The mixture A₂B₂C in a one-dimensional trap, with contact forces

Two bosons A of mass 6, two bosons B of mass 1 and one particle C of mass 4 move in ℝ, each with p²/2m + ½mx² (ħ = ω = 1). A pair at distance r has V = δ(r) for AA, V = 2δ(r) for AB, V = −2δ(r) for AC, V = −2δ(r) for BB and V = −3δ(r) for BC. E is the ground-state energy.

Bounds, including those on the pairs' levels, are rounded outwards (lower ones down, upper ones up). The gap and percentages come from the printed numbers.

The total mass is 12 + 2 + 4 = 18. Post's identity makes H − 1/2 a sum of pair terms ½wp² + ½kr² + V, with k = mm′/18 and w = (m + m′)²/(18mm′). For gδ(r) the lowest level is η√(wk), where 2Γ(¾ − η/2)/Γ(¼ − η/2) = −γ and γ = g/(w³k)^¼.
pair | number | k | w | √(wk) | γ | η | level ≥
AA | 1 | 2 | 2/9 | 0.6667 | 2.598 | 1.1532 | 0.7688
AB | 4 | 1/3 | 49/108 | 0.3889 | 4.761 | 1.2872 | 0.5005
AC | 2 | 4/3 | 25/108 | 0.555556 | −5.577096 | −15.543977 | −8.6356
BB | 1 | 1/18 | 2/9 | 0.111111 | −12.7279221 | −80.998457 | −8.9999
BC | 2 | 2/9 | 25/72 | 0.277778 | −9.65981366 | −46.653321 | −12.9593
So E ≥ 0.5 + 0.7688 + 4 × 0.5005 − 2 × 8.6356 − 8.9999 − 2 × 12.9593 = −48.9189.

The internal kinetic energy of A₂ and B₂ can be reshared, since any normalized mix of pᵢ − P/N, pⱼ − P′/N′ and two species' relative momentum is conjugate to r, with P and P′ their total momenta. A share s from N bosons of total mass M gives like pairs w = 4s/M, and n unlike pairs √w = Σ√(s(N − 1)²/Mn) + √((M + M′)²/18MM′n). A gives 0.02 (was 2/3) to AA, 0.003 (was 1/9) to AB and 0.977 (was 2/9) to AC; B gives 0.002 (was 2/3) to AB, 0.294 (was 1/9) to BB and 0.704 (was 2/9) to BC (0.14 s to optimize).
pair | w, rounded down | √(wk) | γ | η | level ≥
AA | 0.02 × 1/3 ≥ 0.0066666 | 0.1155 | 36.04 | 1.4690 | 0.1696
AB | [√(0.003 × 1/48) + √(0.002 × 1/8) + √(49/432)]² ≥ 0.12996 | 0.2081 | 12.16 | 1.4104 | 0.2935
AC | [√(0.977 × 1/24) + √(4/27)]² ≥ 0.34417 | 0.67742 | −4.142052 | −8.56381 | −5.8013
BB | 0.294 × 2 ≥ 0.58800 | 0.18074 | −6.135008 | −18.81253 | −3.4002
BC | [√(0.704 × 1/4) + √(1/8)]² ≥ 0.59764 | 0.36443 | −6.4282779 | −20.65533 | −7.5275
Now E ≥ 0.5 + 0.1696 + 4 × 0.2935 − 2 × 5.8013 − 3.4002 − 2 × 7.5275 = −28.2142.

From above take exp(−½Σar²), with a = 4.4 for AA, 0.075 for AB, 19 for AC, 1.2 for BB and 0.29 for BC. A pair has ⟨r²⟩ = (1/2)R and ⟨δ⟩ = 1/√(πR), where R is its resistance in a network of conductances a. Modes within A have stiffness 2 × 4.4 + 2 × 0.075 + 1 × 19 = 27.95 and within B have stiffness 2 × 0.075 + 2 × 1.2 + 1 × 0.29 = 2.84. Energies are rounded up.
pair | R | (1/4)a(1/m + 1/m′) | (1/4)kR | ⟨V⟩ | all such pairs
AA | 2/27.95 ≈ 0.071556 | 0.3667 | 0.0358 | 2.1092 | 2.5117
AB | (1/2)/27.95 + (1/2)/2.84 + 1/0.8713 ≈ 1.3417 | 0.0219 | 0.1119 | 0.9742 | 4.4320
AC | (1/2)/27.95 + 1/38.1977 ≈ 0.044069 | 1.9792 | 0.0147 | −5.3751 | −6.7624
BB | 2/2.84 ≈ 0.7042 | 0.6000 | 0.0098 | −1.3446 | −0.7348
BC | (1/2)/2.84 + 1/0.87765 ≈ 1.3155 | 0.0907 | 0.0731 | −1.4757 | −2.6238
With the centre of mass, E ≤ −2.6773.

So −28.2142 ≤ E ≤ −2.6773. The gap 25.5369 is 121% of the trial state's Σ|⟨V⟩| = 21.1, and resharing closed 45% of Post's. Gaussians of the unrounded widths overshoot the reshared levels by totals of 1.9987 for AA, 3.2673 for AB, 4.7867 for AC, 2.2741 for BB and 12.4770 for BC, leaving 0.7331 for the trial state's extra kinetic energy and rounding. Attraction wins, as E is below the free 2.5. Without the trap this state has internal energy −3.846 or less, so some of the atoms bind by themselves.

Changing only AB gives:
V for AB | A's share to AB | Post | reshared | upper
−2δ(r) | 0.431 | −68.537 | −56.553 | −30.778
δ(r) | 0.002 | −49.163 | −28.282 | −5.610
4δ(r) | 0.003 | −48.764 | −28.178 | 0.255